Exactly solvable pieces for the SU(3) Heisenberg model on the staggered dimer square lattice, J = (1/2, 1/3, 1)

SU(3) spins, each with three colours, sit on the infinite staggered dimer square lattice. Its 2D cell has two sites (A1, A2), and A2(−1,1) is A2 shifted by (−1,1) cells. Each cell's four bonds form three symmetry classes:
class 1, J₁ = 1/2: A1–A2 (making dimers)
class 2, J₂ = 1/3: A1–A2(−1,1) (making dimers)
class 3, J₃ = 1: A1–A2(−1,0), A1–A2(0,1) (making chains)
H = Σ J Pᵢⱼ counts each bond once, and Pᵢⱼ swaps two sites' colours. Bound the ground-state energy per site, e.

Decimal bounds are rounded outwards (lower ones down, upper ones up). Gaps and percentages come from the printed numbers.

Let pₖ be the mean of ⟨P⟩ over class k. The classes have 1/2, 1/2 and 1 bonds per site, so e = (1/4)p₁ + (1/6)p₂ + p₃. An operator inequality on a small piece, averaged over its symmetry copies, constrains p₁, p₂ and p₃ in any state. Minimizing e under such constraints gives a lower bound. A piece's sites are numbered as listed. The sum C of all swaps within a set equals Σ (column − row) over the boxes of its Young diagram, which has at most three rows, and subsets' diagrams combine by the Littlewood–Richardson rule. Diagrams are given by row lengths, in the order of the C terms.

Single bonds allow −1 ≤ p₁, p₂, p₃ ≤ 1, so e ≥ −17/12, with the optimum p = (−1, −1, −1).

Stars.
(a) On the three-arm star {A1, A2, A2(−1,0), A2(0,1)}, P₁₂+P₁₃+P₁₄ = C(1…4) − C(2…4) has minimum −2, at [2,1,1] [2,1] (C = −2, 0), and next −1, at [3,1] [3] (C = 2, 3). Its bonds 1–2 (class 1) and 1–3, 1–4 (class 3) give p₁ + 2p₃ ≥ −2, which the last optimum's −3 violates.
(b) The three-arm star {A1, A2(−1,0), A2(0,1), A2(−1,1)} has the levels of (a). Its bonds 1–4 (class 2) and 1–2, 1–3 (class 3) give p₂ + 2p₃ ≥ −2, which the last optimum's −3 violates.
By p₃ ≥ −1, (a) and (b), e = (1/6)p₃ + (1/4)(p₁ + 2p₃) + (1/6)(p₂ + 2p₃) ≥ −1/6 − 1/2 − 1/3 = −1, now at p = (0, 0, −1).

Complete multipartite pieces.
(c) On the square {A1, A1(1,0), A2, A2(0,1)} (opposite corners first), P₁₃+P₁₄+P₂₃+P₂₄ = C(1…4) − C(3,4) − C(1,2) has minimum −2, at [2,1,1] [2] [1,1] (C = −2, 1, −1) and [2,2] [2] [2] (C = 0, 1, 1), up to swapping like groups of sites, and next 0, for example at [2,1,1] [1,1] [1,1] (C = −2, −1, −1). Its bonds 1–3 (class 1), 2–4 (class 2) and 1–4, 2–3 (class 3) give p₁ + p₂ + 2p₃ ≥ −2, which the last optimum's −2 just meets.
They gain nothing, as p = (0, 0, −1) still satisfies the one inequality kept for these pieces.

Trial states give upper bounds.
A group of n sites, antisymmetrized in n colours, has P = −1 inside. Between groups of n and m sites with s colours in common, ⟨P⟩ = s/(nm).
Colour {A1, A2(−1,0)} with 1,2, {A2, A1(1,0)} with 2,3 and {A2(0,1), A1(1,1)} with 1,3, and repeat by (1,2) and (1,−1). Then p₁ = 1/4, p₂ = 1/4 and p₃ = (3 × (−1) + 3 × 1/4)/6 = −3/8, so e ≤ −13/48 < −0.2708.
Colour {A1, A2(−1,0), A2(0,1)} with 1,2,3 and {A2, A1(1,0), A1(0,−1)} with 1,2,3, and repeat by (1,2) and (1,−1). Then p₁ = 1/3, p₂ = 1/3 and p₃ = (4 × (−1) + 2 × 1/3)/6 = −5/9, so e ≤ −5/12 < −0.4166.
Random colours have e = 17/36, and the second state gains 8/9 on that.

Each row keeps the pieces above it, except in the last column. Gaps run from the exact fractions above to the −5/12 of the second state, relative to that gain.
pieces added | inequalities kept for these pieces (the strongest for each left side) | e ≥ | gap | e ≥ from these and single bonds
single bonds | 6 | −1.4167 | 113% | −1.4167
stars | 8 | −1.0000 | 66% | −1.0000
complete multipartite pieces | 1 | −1.0000 | 66% | −1.0834
The last column also rests on:
  for complete multipartite pieces, e = (1/12)p₁ + (2/3)p₃ + (1/6)(p₁ + p₂ + 2p₃) ≥ −1/12 − 2/3 − 1/3 = −13/12
Of the inequalities kept in all rows together, six aren't printed above, as no bound in the table needs them.

So −1.0000 ≤ e ≤ −0.4166. The second state leaves slack 4/9 in p₃ ≥ −1, 11/9 in (a) and 11/9 in (b). Multiplied by 1/6, 1/4 and 1/6, that is 13%, 52% and 35% of the gap of 7/12. With e ≤ −5/12, the inequalities above force p₃ ≤ 0.000.

Varying J₂ alone needs no new inequality. The bound is then a broken line:
J₂ | optimal p | e ≥
0 to 1 | (0, 0, −1) | −1
1 to 2 | (0, −1, −1/2) | −1/2 − (1/2)J₂